26 free fermions in a polyomino of 16 squares

A B C D E ·
F G H I J ·
K L M N O P

A to P are unit squares. Spinless fermions fill the lowest 26 levels λₙ of the continuum −∇² in their union, which has hard walls. Bound each level and the total energy. Which level is sin πx sin πy?

Bounds are rounded outwards (lower ones down, upper ones up). Gaps and percentages come from the printed bounds.

With area 16, the Li–Yau bound on the sum is 2π×26²/16 ≥ 265.4. Cutting the region into rectangles, and freeing each side that isn't entirely wall, lowers every level. A rectangle's levels are π² times the sum of (half-waves/length)² along x and y:

piece | size | hard on | levels/π²
ABCDEFGHIJKLMNO | 5×3 | left, bottom, top | (1/10)² + (1/3)² = 109/900; (3/10)² + (1/3)² = 181/900; (1/2)² + (1/3)² = 13/36; (1/10)² + (2/3)² = 409/900; (3/10)² + (2/3)² = 481/900; (7/10)² + (1/3)² = 541/900; (1/2)² + (2/3)² = 25/36; (9/10)² + (1/3)² = 829/900; (7/10)² + (2/3)² = 841/900; (1/10)² + 1 = 101/100; (3/10)² + 1 = 109/100; (1/2)² + 1 = 5/4; (9/10)² + (2/3)² = 1129/900; (11/10)² + (1/3)² = 1189/900; (7/10)² + 1 = 149/100; (11/10)² + (2/3)² = 1489/900; (1/10)² + (4/3)² = 1609/900; (13/10)² + (1/3)² = 1621/900; (9/10)² + 1 = 181/100; (3/10)² + (4/3)² = 1681/900; (1/2)² + (4/3)² = 73/36; (13/10)² + (2/3)² = 1921/900; (11/10)² + 1 = 221/100; (7/10)² + (4/3)² = 2041/900; (3/2)² + (1/3)² = 85/36; too high: (9/10)² + (4/3)² = 2329/900
P | 1×1 | right, bottom, top | (1/2)² + 1 = 5/4; too high: (3/2)² + 1 = 13/4

Hard partitions raise every level:

piece | size | levels/π²
ABCDEFGHIJKLMNO | 5×3 | (1/5)² + (1/3)² = 34/225; (2/5)² + (1/3)² = 61/225; (3/5)² + (1/3)² = 106/225; (1/5)² + (2/3)² = 109/225; (2/5)² + (2/3)² = 136/225; (4/5)² + (1/3)² = 169/225; (3/5)² + (2/3)² = 181/225; (1/5)² + 1 = 26/25; (4/5)² + (2/3)² = 244/225; 1 + (1/3)² = 10/9; (2/5)² + 1 = 29/25; (3/5)² + 1 = 34/25; 1 + (2/3)² = 13/9; (6/5)² + (1/3)² = 349/225; (4/5)² + 1 = 41/25; (1/5)² + (4/3)² = 409/225; (6/5)² + (2/3)² = 424/225; (2/5)² + (4/3)² = 436/225; 1 + 1 = 2; (7/5)² + (1/3)² = 466/225; (3/5)² + (4/3)² = 481/225; (7/5)² + (2/3)² = 541/225; (4/5)² + (4/3)² = 544/225; (6/5)² + 1 = 61/25; (8/5)² + (1/3)² = 601/225; too high: 1 + (4/3)² = 25/9
P | 1×1 | 1 + 1 = 2; too high: 1 + 2² = 5

Crouzeix–Raviart levels μₙ on triangles of diameter at most h give 1/λₙ ≤ 1/μₙ + (0.1893h)² (Liu). This proves λ₃₂ ≥ 30.4, which lets the Lehmann–Goerisch method turn 31 piecewise polynomial Ritz functions into lower bounds. Level by level, there are four lower bounds and two upper ones:

n | ≥ cut | ≥ enclosing 6×3 box | ≥ Liu | ≥ Lehmann | ≤ Ritz | ≤ partitioned
1 | 1.19 | 1.37 | 1.48 | 1.48683 | 1.48684 | 1.50
2 | 1.98 | 2.19 | 2.65 | 2.65599 | 2.65600 | 2.68
3 | 3.56 | 3.56 | 4.58 | 4.59270 | 4.59271 | 4.65
4 | 4.48 | 4.66 | 4.76 | 4.77135 | 4.77136 | 4.79
5 | 5.27 | 5.48 | 5.88 | 5.90312 | 5.90313 | 5.97
6 | 5.93 | 5.48 | 7.24 | 7.26977 | 7.26978 | 7.42
7 | 6.85 | 6.85 | 7.78 | 7.80916 | 7.80917 | 7.94
8 | 9.09 | 7.95 | 9.99 | 10.04814 | 10.04816 | 10.27
9 | 9.22 | 8.77 | 10.25 | 10.30748 | 10.30749 | 10.71
10 | 9.96 | 10.14 | 10.82 | 10.87669 | 10.87670 | 10.97
11 | 10.75 | 10.96 | 11.33 | 11.38769 | 11.38770 | 11.45
12 | 12.33 | 10.96 | 12.58 | 12.65223 | 12.65225 | 13.43
13 | 12.33 | 11.24 | 13.55 | 13.62709 | 13.62711 | 14.26
14 | 12.38 | 12.33 | 14.68 | 14.76821 | 14.76823 | 15.31
15 | 13.03 | 14.25 | 15.47 | 15.57230 | 15.57232 | 16.19
16 | 14.70 | 14.25 | 16.36 | 16.45526 | 16.45528 | 17.95
17 | 16.32 | 14.53 | 17.78 | 17.94054 | 17.94056 | 18.60
18 | 17.64 | 16.72 | 18.53 | 18.67125 | 18.67129 | 19.13
19 | 17.77 | 17.82 | 18.95 | 19.12183 | 19.12185 | 19.74
20 | 17.86 | 17.82 | 19.60 | 19.73920 | 19.73921 | 19.74
21 | 18.43 | 18.64 | 20.17 | 20.37395 | 20.37399 | 20.45
22 | 20.01 | 18.64 | 20.88 | 21.06659 | 21.06666 | 21.10
23 | 21.06 | 19.73 | 22.96 | 23.17550 | 23.17569 | 23.74
24 | 21.81 | 20.01 | 23.56 | 23.77618 | 23.77642 | 23.87
25 | 22.38 | 21.93 | 23.78 | 23.98177 | 23.98207 | 24.09
26 | 23.30 | 21.93 | 25.70 | 26.01844 | 26.01874 | 26.37

Below, bracketing sums the cut and partitioned columns, and the finer Liu row and the last row sum theirs. The other rows are separate runs. Rows with a polynomial degree use Lehmann–Goerisch and Ritz, on meshes that are plain or graded towards the re-entrant corners. Liu's totals are compared with the last upper bound.

method | size | total ≥ | total ≤ | gap/upper | time
bracketing | 2 and 2 pieces | 329 | 373 | 12% | –
Liu, h = 0.35 | 732 edges | 326.7 | – | 10% | 90 ms
Liu, h = 0.088 | 12144 edges | 361.3 | – | 0.76% | 2.4 s
degree 2 | 221 functions | no bound, as Ritz value 31 is 31.45 | 375.2 | – | 20 ms
degree 3 | 523 functions | 362.5 | 364.6 | 0.58% | 80 ms
degree 3, graded | 625 functions | 362.8 | 364.5 | 0.47% | 0.1 s
degree 5, graded | 2091 functions | 364.0492 | 364.0508 | 0.00044% | 0.3 s

The function sin πx sin πy vanishes on every grid line, so 2π² = 19.739… is an exact level. Only the enclosure of λ₂₀ contains it, so it is that level, and simple. It has 16 nodal domains, where Courant's theorem allows 20.